Inner projections for two particles in a two-dimensional trap, with dipolar repulsion

Two particles in ℝ² have H = ½(p₁² + p₂² + r₁² + r₂²) + V in oscillator units, with V = 20/r³ at distance r. E is the lowest level with relative angular momentum 2 (as for bosons) and an unexcited centre of mass.

Bounds are rounded outwards (lower ones down, upper ones up). Gaps come from the printed numbers.

Write the state as f(r) times the free r² exp(−r²/4). On f, H = 4 + K + V, and means ⟨…⟩ have the weight r⁵ exp(−r²/2). Here Krᵏ = k rᵏ − k(k + 4) rᵏ⁻², so Kr = −5/r + r and Kr² = −12 + 2r². Its levels are 0, 2, 4, … ⟨Krᵏ⟩ = 0 and ⟨r⟩ = μ = (15/8)√(π/2) ≈ 2.349964 give ⟨r⁻¹⟩ = (1/5)μ, ⟨r²⟩ = 6, ⟨r³⟩ = 7μ, ⟨r⁴⟩ = 48, ⟨r⁵⟩ = 63μ, ⟨r⁶⟩ = 480 and ⟨r⁷⟩ = 693μ.

Schwarz's inequality gives V ≥ |g⟩⟨g|/⟨g²/V⟩ for any g. Choosing g = (K − ε)f makes this weaker repulsion solvable: it lifts as many of K's levels above ε as the quadratic form G = ⟨fg⟩ + ⟨g²/V⟩ has negative directions. Try f = 1, with Kf = 0 and 1/V = r³/20:
⟨r³f²⟩ = ⟨r³⟩ = 7μ.
So G ≈ 0.82249ε² − ε, negative from 0 to 1.216. Hence E − 4 ≥ 1.215.

At ε = 1.468, one level must be lifted:
f = 1 − 0.83r − 0.32r²
g = 4.15/r + 2.372 + 0.38844r − 0.17024r²
⟨fg⟩ ≈ ⟨4.15/r − 1.0725 − 2.9083r − 1.2517r² + 0.016998r³ + 0.054477r⁴⟩ ≈ −10.5721
⟨g²/V⟩ ≈ ⟨0.86113r + 0.98438r² + 0.44252r³ + 0.021488r⁴ − 0.032837r⁵ − 0.0066128r⁶ + 0.0014491r⁷⟩ ≈ 10.5650.
G ≈ −0.0071 < 0, so E − 4 ≥ 1.468. Bazley's projection on 1, 2, 4, 8 and 16 of K's eigenfunctions gives 1.215, 1.459, 1.47182, 1.47194 and 1.472123.

Building f from the first n of 1, r, r², …, with Rayleigh–Ritz in the same, encloses E − 4. Gaps are relative to V's shift of this level, about 1.47.
n | lower | upper | gap | time
2 | 1.432 | 1.526 | 6.4% | 7 ms
3 | 1.4686 | 1.4746 | 0.41% | 10 ms
4 | 1.47166 | 1.47231 | 0.044% | 10 ms
6 | 1.472150 | 1.472173 | 0.0016% | 20 ms
8 | 1.4721520 | 1.4721596 | 0.00052% | 40 ms
12 | 1.472155899 | 1.472155979 | 5.4×10⁻⁶% | 60 ms
So 5.472155899 ≤ E ≤ 5.472155979.